A Delsarte–Yudin test of a Reed–Solomon code of length 10 and dimension 2 over GF(11) as a ground state of 1/r² on S⁹⁹

N = 121 classical particles lie on the unit sphere in ℝ¹⁰⁰, and r is the chord between two. The energy E sums 1/r² over all 7260 pairs, and E₀ is its minimum. The candidate is the values of all polynomials of degree below 2 over GF(11) at 10 fixed points, with each symbol replaced by a vertex of a regular simplex in ℝ¹⁰ centred at 0 and the whole vector normalized.

Bounds are rounded outwards (lower ones down, upper ones up). Unlike other decimals, differences from a bound (also as percentages) use its printed value.

Words that differ in w places have the inner product 1 − (11/100)w. Any 2 symbols determine a word, so inclusion–exclusion counts its partners as 100 at w = 9, 20 at w = 10.

With t = x·y = 1 − r²/2, a pair has f(t) = 1/(2 − 2t). The zonal polynomials of S⁹⁹ are P₁ = t, P₂ = (100t² − 1)/99, P₃ = (34t³ − t)/33, … Decimals are calculated from unrounded values, and then rounded.
t | partners n | f | P₂ | P₃
−1/10 | 20 | 5/11 | 0 | 1/500
1/100 | 100 | 50/99 | −1/100 | −151/500000
So E/N = ½ Σ n f = 2950/99. The candidate's structure factors S_k = 1 + Σ n P_k are S₁ = 0, S₂ = 0, S₃ = 5049/5000, so it's a 2-design. Any configuration's S_k are sums of squares, and for h = Σ c_k P_k,
2E/N = 121c₀ − h(1) + Σ n (f − h) + Σ_(k≥1) c_k S_k.
A bound needs h ≤ f and c₁, c₂, … ≥ 0.

Interpolating f at its own −1/10, −1/10, 1/100, 1/100 gives Newton coefficients 5/11, 50/121, 5000/11979, 0.4216132, and h = 22180/43923 + 0.5124759 P₁ + (5900/11979) P₂ + (250000/610929) P₃. It proves E₀/N ≥ 29.5913, and misses the candidate by (c₃S₃)/2 ≈ 0.207.

In an ideal 2-design, the 120 partners would have Σt = −1, Σt² = 21/100. Radau quadrature puts them at −1 and the root of 11900t + 79, that is at −1, −0.0066, with weights 0.2, 119.8. Let h touch f nearby. The divided differences of f at −1, 0, 0 are
order 0: 1/4, 1/2, 1/2
order 1: 1/4, 1/2
order 2: 1/4
Newton's products expand as
t + 1 = 1 + P₁
(t + 1)t = 1/100 + P₁ + (99/100) P₂
So h = 201/400 + (1/2) P₁ + (99/400) P₂. The slack f − h = (1/4)(t + 1)t²/(1 − t) is nonnegative on [−1, 1). Hence E₀/N ≥ (121c₀ − h(1))/2 = (121 × 201/400 − 5/4)/2, and
29.7762 ≤ E₀/N ≤ 29.7980.

These bounds differ by 0.0218, which is 4.3% of the 0.511 saved over random positions. Of the slack, 94.1% comes from t = −1/10 and 5.9% from t = 1/100.

Lower degrees give 29.752 (degree 1, contacts at −0.008).